A ladder of bounds on the lowest ¹Σ⁺, ³Σ⁺ and ³Π levels of two electrons on charges 5/2 and 1 at R = 2.5 bohr

Two electrons move in the continuum around fixed point charges: X(1) and X(2) are a distance R apart, where R = 2.5. In atomic units Ĥ = h₁ + h₂ + 1/r₁₂, with h = −∇²/2 − (5/2)/r_X(1) − 1/r_X(2). Energies omit the Coulomb energy among the centres, (5/2)/2.5 = 1. The point group is C∞v, of whose rotations about the z axis only multiples of 45° are used to sort the states. In each of the sectors ¹Σ⁺ (totally symmetric), ³Σ⁺ and ³Π (transforming like x), the levels are E₀ ≤ E₁ ≤ …, with each multiplet counted once. Enclose E₀.

Bounds are rounded outwards (lower ones and ρ down, upper ones up). Percentage gaps come from the printed numbers.

The simplest bound unites the centres. With the hydrogen-like g_A = −∇²/2 − 3.5/r_A, h = (5/7)g_X(1) + (2/7)g_X(2), so dropping the repulsion and filling each g's shells gives at least −12.25 for singlets (1s²) and −7.65625 for triplets (1s 2s). The states of h below −0.297 are counted by the eigenvalues above 1 of its Birman–Schwinger kernel. Expanding that in 1300 Sturmians, with a bound on the rest, shows that eigenvalue number 31 is at most 0.97, so there are only 30: 10×σ + 6×π + 3×δ + φ. Gaussian orbitals |i⟩ approximate those, and 6×σ + 3×π + δ more allow for correlation. Bounds on their residuals prove h ≥ Σ eᵢ|i⟩⟨i| − 0.297(1 − P), where P projects on all 44. These are the main ones used below, with their radius about the centre of charge, their mean inverse distance from each kind of centre (which shows where they sit) and their e:

orbital | √⟨r²⟩ | ⟨1/r_X(1)⟩ | ⟨1/r_X(2)⟩ | e
1σ | 0.982 | 2.50 | 0.40 | −3.529
2σ | 1.89 | 0.55 | 1.02 | −1.529
1π | 2.09 | 0.65 | 0.39 | −1.144
3σ | 2.69 | 0.66 | 0.28 | −1.049
4σ | 2.5 | 0.55 | 0.67 | −0.871
2π | 3.3 | 0.37 | 0.40 | −0.688
5σ | 4.1 | 0.31 | 0.38 | −0.660
3π | 4.6 | 0.31 | 0.23 | −0.559
4π | 5.2 | 0.23 | 0.24 | −0.397

¹Σ⁺ has 16·17/2 (σ⊗σ) + 9·10/2 (π⊗π) + 4·5/2 (δ⊗δ) + 1·2/2 (φ⊗φ) = 192 configurations. ³Σ⁺ has 16·15/2 (σ⊗σ) + 9·8/2 (π⊗π) + 4·3/2 (δ⊗δ) = 162 configurations. ³Π has 16·9 (σ⊗π) + 9·4 (π⊗δ) + 4·1 (δ⊗φ) = 184 configurations. Without repulsion a configuration has its bare energy, the sum of its e. A state with an electron outside P is only known to lie above −3.529 − 0.297 = −3.826, a ceiling on every bound from these orbitals. Bazley's projection restores part of the repulsion: by Cauchy–Schwarz, 1/r₁₂ is at least the operator that is (Q r₁₂ Q)⁻¹ on a set Q of configurations and 0 elsewhere, so that replacement lowers every level.

Alone in Q, a configuration is lifted by 1/⟨r₁₂⟩, which is less than its true ⟨1/r₁₂⟩, while the others stay at their bare energies. The lowest few are:

sector | configuration | bare | ⟨r₁₂⟩ | bare + 1/⟨r₁₂⟩ | ⟨1/r₁₂⟩
¹Σ⁺ | (1σ)² | −3.529 − 3.529 = −7.058 | 0.8765 | −5.92 | 1.56
¹Σ⁺ | 1σ 2σ | −3.529 − 1.529 = −5.058 | 2.303 | −4.62 | 0.554
¹Σ⁺ | 1σ 3σ | −3.529 − 1.049 = −4.578 | 2.211 | −4.13 | 0.633
¹Σ⁺ | 1σ 4σ | −3.529 − 0.871 = −4.400 | 2.634 | −4.02 | 0.546
³Σ⁺ | 1σ 2σ | −3.529 − 1.529 = −5.058 | 2.366 | −4.64 | 0.487
³Σ⁺ | 1σ 3σ | −3.529 − 1.049 = −4.578 | 2.275 | −4.14 | 0.525
³Σ⁺ | 1σ 4σ | −3.529 − 0.871 = −4.400 | 2.691 | −4.03 | 0.472
³Σ⁺ | 1σ 5σ | −3.529 − 0.660 = −4.189 | 4.161 | −3.95 | 0.288
³Π | 1σ 1π | −3.529 − 1.144 = −4.673 | 2.066 | −4.19 | 0.582
³Π | 1σ 2π | −3.529 − 0.688 = −4.217 | 3.371 | −3.92 | 0.358
³Π | 1σ 3π | −3.529 − 0.559 = −4.088 | 4.269 | −3.85 | 0.297
³Π | 1σ 4π | −3.529 − 0.397 = −3.926 | 5.109 | −3.73 | 0.230

With Q made of all configurations of the lowest orbitals (31 s in all), each sector's first two levels are bounded as follows:

orbitals | size of Q in ¹Σ⁺ | E₀ ≥ | E₁ ≥ | size of Q in ³Σ⁺ | E₀ ≥ | E₁ ≥ | size of Q in ³Π | E₀ ≥ | E₁ ≥
1 | 1 | −5.918 | −5.058 | 0 | −5.058 | −4.578 | 0 | −4.673 | −4.217
2 | 3 | −5.909 | −4.613 | 1 | −4.636 | −4.578 | 0 | −4.673 | −4.217
4 | 4 | −5.906 | −4.613 | 1 | −4.636 | −4.578 | 2 | −4.217 | −4.189
5 | 7 | −5.888 | −4.611 | 3 | −4.634 | −4.400 | 3 | −4.217 | −4.186
8 | 13 | −5.881 | −4.602 | 7 | −4.626 | −4.189 | 8 | −4.186 | −4.088
13 | 22 | −5.878 | −4.596 | 13 | −4.622 | −4.139 | 18 | −4.181 | −3.926
18 | 47 | −5.871 | −4.594 | 34 | −4.620 | −4.134 | 36 | −4.180 | −3.913
30 | 83 | −5.868 | −4.593 | 63 | −4.619 | −4.132 | 81 | −4.178 | −3.905
37 | 134 | −5.840 | −4.583 | 109 | −4.612 | −4.123 | 131 | −4.171 | −3.900
44 | 192 | −5.730 | −4.571 | 162 | −4.606 | −4.115 | 184 | −4.162 | −3.898

For a normalized ψ of K symmetrized correlated Gaussians, λ = ⟨Ĥ⟩ is an upper bound and r = (Ĥ − λ)ψ is the residual. If λ < ρ ≤ E₁, then (Ĥ − E₀)(Ĥ − ρ) ≥ 0, which gives Temple's E₀ ≥ λ − ‖r‖²/(ρ − λ). Even with half its kinetic energy, h is certified to stay above −7.1. So with T the electrons' kinetic energy and any s > 0, Ĥ + c ≥ (T + s)/2 for c = 14.2 + s/2. Dividing the product by Ĥ + c discounts the residual's short wavelengths, and gives the weighted bound E₀ ≥ λ − μ(ρ + c)/(ρ − λ) for a certified μ ≥ 2⟨r|(T + s)⁻¹|r⟩. Both norms are rounded up far enough to cover the rounding of λ.

¹Σ⁺ has ρ = −4.571, s = 5 and c = 16.7:

K | λ | ‖r‖² | μ | Temple's bound | weighted bound | seconds
2 | −5.512 | 16.7 | 0.265 | −23.3 | −8.928 | 0.2
4 | −5.614 | 10.9 | 0.0737 | −16.1 | −6.472 | 0.3
8 | −5.641 | 6.21 | 0.0177 | −11.45 | −5.842 | 0.7
16 | −5.6489 | 2.78 | 0.00217 | −8.23 | −5.6734 | 1
32 | −5.64987 | 1.16 | 0.000243 | −6.73 | −5.65261 | 2.5
64 | −5.649971 | 0.389 | 1.68×10⁻⁵ | −6.011 | −5.650160 | 6.7
128 | −5.6499774 | 0.208 | 1.14×10⁻⁶ | −5.843 | −5.6499903 | 15

In the last row ρ − λ = 1.0789774, so the weighted bound subtracts 1.14×10⁻⁶·12.129/1.0789774 ≤ 0.0000129.

³Σ⁺ has ρ = −4.115, s = 5 and c = 16.7:

K | λ | ‖r‖² | μ | Temple's bound | weighted bound | seconds
4 | −4.553 | 8.35 | 0.0695 | −23.7 | −6.550 | 0.3
8 | −4.585 | 5.51 | 0.0239 | −16.4 | −5.225 | 0.6
16 | −4.5975 | 2.58 | 0.00596 | −9.95 | −4.7530 | 1.2
32 | −4.6010 | 1.36 | 0.000789 | −7.40 | −4.6215 | 2.5
64 | −4.60144 | 0.505 | 7.16×10⁻⁵ | −5.64 | −4.60330 | 4.7
128 | −4.601468 | 0.231 | 5.72×10⁻⁶ | −5.077 | −4.601616 | 15
256 | −4.6014704 | 0.134 | 1.32×10⁻⁶ | −4.877 | −4.6015046 | 48

In the last row ρ − λ = 0.4864704, so the weighted bound subtracts 1.32×10⁻⁶·12.585/0.4864704 ≤ 0.0000342.

³Π has ρ = −3.898, s = 5 and c = 16.7 (its Gaussians also reach ³Φ, which Bazley's bound puts above −3.826):

K | λ | ‖r‖² | μ | Temple's bound | weighted bound | seconds
4 | −4.118 | 7.88 | 0.0557 | −40.0 | −7.360 | 0.4
8 | −4.146 | 4.24 | 0.0127 | −21.3 | −4.802 | 0.9
16 | −4.1536 | 2.08 | 0.00257 | −12.30 | −4.2824 | 2.2
32 | −4.1551 | 0.977 | 0.000351 | −7.96 | −4.1726 | 3.7
64 | −4.15534 | 0.486 | 6.97×10⁻⁵ | −6.05 | −4.15881 | 7.6
128 | −4.155372 | 0.203 | 1.21×10⁻⁵ | −4.945 | −4.155974 | 19
256 | −4.155376 | 0.177 | 3.43×10⁻⁶ | −4.844 | −4.155547 | 62

In the last row ρ − λ = 0.257376, so the weighted bound subtracts 3.43×10⁻⁶·12.802/0.257376 ≤ 0.000171.

Here are the lower bounds together. In brackets is each one's gap to the best upper bound, relative to the ionization energy (the ion's ground energy, from a separate trial function, less this level's upper bound: −3.527 + 5.649 = 2.122 for ¹Σ⁺, −3.527 + 4.601 = 1.074 for ³Σ⁺, −3.527 + 4.155 = 0.628 for ³Π).

method | ¹Σ⁺ | ³Σ⁺ | ³Π
united centres | −12.25 (311%) | −7.657 (284%) | −7.657 (558%)
bare | −7.058 (66%) | −5.058 (43%) | −4.673 (82%)
Bazley, one configuration | −5.918 (13%) | −4.636 (3.2%) | −4.217 (9.8%)
Bazley, 44 orbitals | −5.730 (3.8%) | −4.606 (0.42%) | −4.162 (1.1%)
Temple | −5.843 (9.1%) | −4.877 (26%) | −4.844 (110%)
weighted | −5.6499903 (0.00061%) | −4.6015046 (0.0032%) | −4.155547 (0.027%)
E₀ ∈ | [−5.6499903, −5.6499774] | [−4.6015046, −4.6014704] | [−4.155547, −4.155376]

³Σ⁺ − ¹Σ⁺ is in [1.0484728, 1.0485199], and the first row whose bound on ³Σ⁺ proves that order is "bare". ³Π − ¹Σ⁺ is in [1.4944304, 1.4946143], and the first row whose bound on ³Π proves that order is "bare". Adding 1 for the centres puts ¹Σ⁺ above −4.650, at least 0.135 above separated centres with two 1s electrons on a charge 5/2 (at most −(5/2 − 5/16)² ≤ −4.785, by a screened 1s² trial function). Adding 1 for the centres puts ³Σ⁺ above −3.602, at least 0.023 above separated centres with one 1s electron on a charge 5/2 and one 1s electron on a charge 1 (−25/8 − 1/2 = −3.625). The lowest triplet is ³Σ⁺, as the same methods give ³Π ≥ −4.155547, ³Δ ≥ −3.850 and at least −3.826 in every other sector. The last trial functions have these means, which are not bounds (Σ runs over the electrons, and equivalent centres are averaged):

state | kinetic energy | r₁₂ | 1/r₁₂ | Σ1/r_X(1) | Σ1/r_X(2)
¹Σ⁺ | 4.815 | 1.08 | 1.248 | 4.358 | 0.819
³Σ⁺ | 3.843 | 2.65 | 0.425 | 2.957 | 1.478
³Π | 3.551 | 2.71 | 0.445 | 2.949 | 0.779